¹⁷O in the p1/2–s1/2–d5/2 shell model with a surface delta force, spin 11/2

¹⁷O is modelled as two protons and three neutrons outside an inert ¹²C core, in the finite basis of the orbits 0p1/2, 1s1/2 and 0d5/2 at ε = 0, 3.1 and 3.9 MeV. They interact only through the surface delta force −4πA δ(Ω₁₂), with all radial integrals set to 1 and A = 0.8 MeV for pairs of isospin 0 and 1.2 MeV for isospin 1. Bound E, the lowest of the 64 levels with spin I = 11/2 and either parity.

After allowing for any numerical error, bounds are rounded outwards (lower ones down, upper ones up). Gaps come from the printed numbers.

Diagonal elements of the interaction V, in MeV:
p1/2–p1/2, J = 0, 1: −1.20, −0.80
p1/2–s1/2, J = 0, 1: −1.60, −1.07 (T = 0) and 0, −0.80 (T = 1)
p1/2–d5/2, J = 2, 3: −1.60, −0.91 (T = 0) and 0, −1.03 (T = 1)
s1/2–s1/2, J = 0, 1: −1.20, −0.80
s1/2–d5/2, J = 2, 3: −0.64, −1.60 (T = 0) and −1.44, 0 (T = 1)
d5/2–d5/2, J = 0…5: −3.60, −1.30, −0.82, −0.73, −0.34, −1.14
Between J = 0 pairs in p1/2, s1/2, d5/2, V ≈ [−1.20, −1.20, −2.08; −1.20, −1.20, −2.08; −2.08, −2.08, −3.60].

Average over all determinants of protons (p1/2)², neutrons (p1/2)² (s1/2)¹. Pair counts times means of the unrounded V, isospin 0 then 1, are 3·(−0.800) + 3·(−1.200) for p1/2–p1/2 and 1·(−1.200) + 3·(−0.600) for p1/2–s1/2. With Σε = 3.1, this centroid, taken without regard to spin, is −5.90.

H is the sum over 10 pairs of V + (ε₁ + ε₂)/4, whose lowest eigenvalues, with their (J, T), are at least −4.633 (0⁺, 1), −1.271 (1⁺, 0), −0.826 (0⁻, 0) and −0.626 (2⁻, 0). So E ≥ 10·(−4.633) ≥ −46.33. By Sasaki's bound one pair state holds at most (5 − 1)/2 = 2 pairs, so filling the multiplets gives E ≥ 6·(−4.633) + 4·(−1.271) ≥ −32.89.

Minimizing ⟨H⟩ over two-body density matrices that obey necessary conditions gives a lower bound. Coupled to good angular momentum, the matrix has 30 entries, with ⟨I²⟩ = 143/4 (which fixes the spin only on average) and ⟨T²⟩ ≥ 3/4. D, Q and G require ⟨O†O⟩ ≥ 0 for O = aa, a†a† and a†a, and T1 and T2 require ⟨O†O + OO†⟩ ≥ 0 for a†a†a† and a†a†a, in blocks labelled by the rank, parity and isospin of O. Where a row's optimum clearly violates a block not yet imposed, one is named.
conditions | blocks, largest size | E ≥ | gap | violated eigenvalue | time
D | 16, 3 | −24.18 | 360% | G(1⁺, 0): −1.2 | 20 ms
DQ | 32, 3 | −24.18 | 360% | G(1⁺, 0): −1.2 | 30 ms
DG | 36, 3 | −8.15 | 93% | T2(1/2⁻, 1/2): −0.17 | 40 ms
DQG | 52, 3 | −8.15 | 93% | T2(1/2⁻, 1/2): −0.17 | 50 ms
+T1 | 75, 8 | −8.15 | 93% | T2(1/2⁻, 1/2): −0.17 | 90 ms
+T2 | 102, 24 | −5.08 | 42% | – | 0.2 s
From above, diagonalization in the better parity sector (55 states, 20 ms) gives −2.57. So −5.08 ≤ E ≤ −2.57 MeV, with the lower bound from the +T2 row, whose own certificate isn't printed. Gaps to that upper bound are shares of 6.00 MeV, the depth of V's lowest eigenvalue.

In the trial state, the DQG certificate's squares make up its gap of 5.58 MeV (G 56%, D 44%). Of its 20 G blocks, these matter most. Listed, from unrounded values, are the lowest eigenvalue at the DQ optimum, the MeV lost if the block is dropped, its squares' value in the trial state, and the main transitions in its leading square.
block | eigenvalue | loss | value | transitions
(1⁺, 0) | −1.17 | 1.5 | 0.56 | 99% s1/2→s1/2
(1⁻, 0) | −0.80 | 0.40 | 0.42 | 75% s1/2→p1/2, 25% p1/2→s1/2
(2⁻, 0) | −0.36 | 0.39 | 0.73 | 80% d5/2→p1/2, 20% p1/2→d5/2
(1⁺, 1) | −0.31 | 0.11 | 0.54 | 81% d5/2→d5/2, 15% s1/2→s1/2
(0⁻, 0) | −0.80 | 0.10 | 0.02 | 94% s1/2→p1/2, 6% p1/2→s1/2
(3⁻, 0) | −0.36 | 0.048 | 0.78 | 70% d5/2→p1/2, 30% p1/2→d5/2

The orbits' occupations (uncertified), and the number of pairs in the fullest J = 0 isotriplet:
optimum | p1/2 | s1/2 | d5/2 | pairs
DQ | 1.55 | 0.75 | 2.69 | 6.28
DQG | 1.92 | 0.48 | 2.60 | 2.00
+T1 | 1.92 | 0.48 | 2.60 | 2.00
+T2 | 2.35 | 0.28 | 2.37 | 1.66
diagonalization | 2.63 | 0.16 | 2.21 | 1.36

The lowest level of each of these spins, with the same H, has these two lower bounds and upper bound:
I | DQG | +T2 | E ≤
1/2 | −13.04 | −11.94 | −9.02
3/2 | −12.71 | −11.43 | −4.97
5/2 | −12.12 | −10.52 | −8.29
7/2 | −11.25 | −9.20 | −4.18
9/2 | −9.99 | −7.42 | −3.84
11/2 | −8.15 | −5.08 | −2.57
13/2 | −5.13 | −2.16 | 1.71
These figures can't order I = 3/2, 5/2 or 7/2 against I = 1/2. Above the I = 1/2 level, I = 9/2 lies at 1.60 to 8.10, I = 11/2 lies at 3.94 to 9.37 and I = 13/2 lies at 6.86 to 13.65 MeV.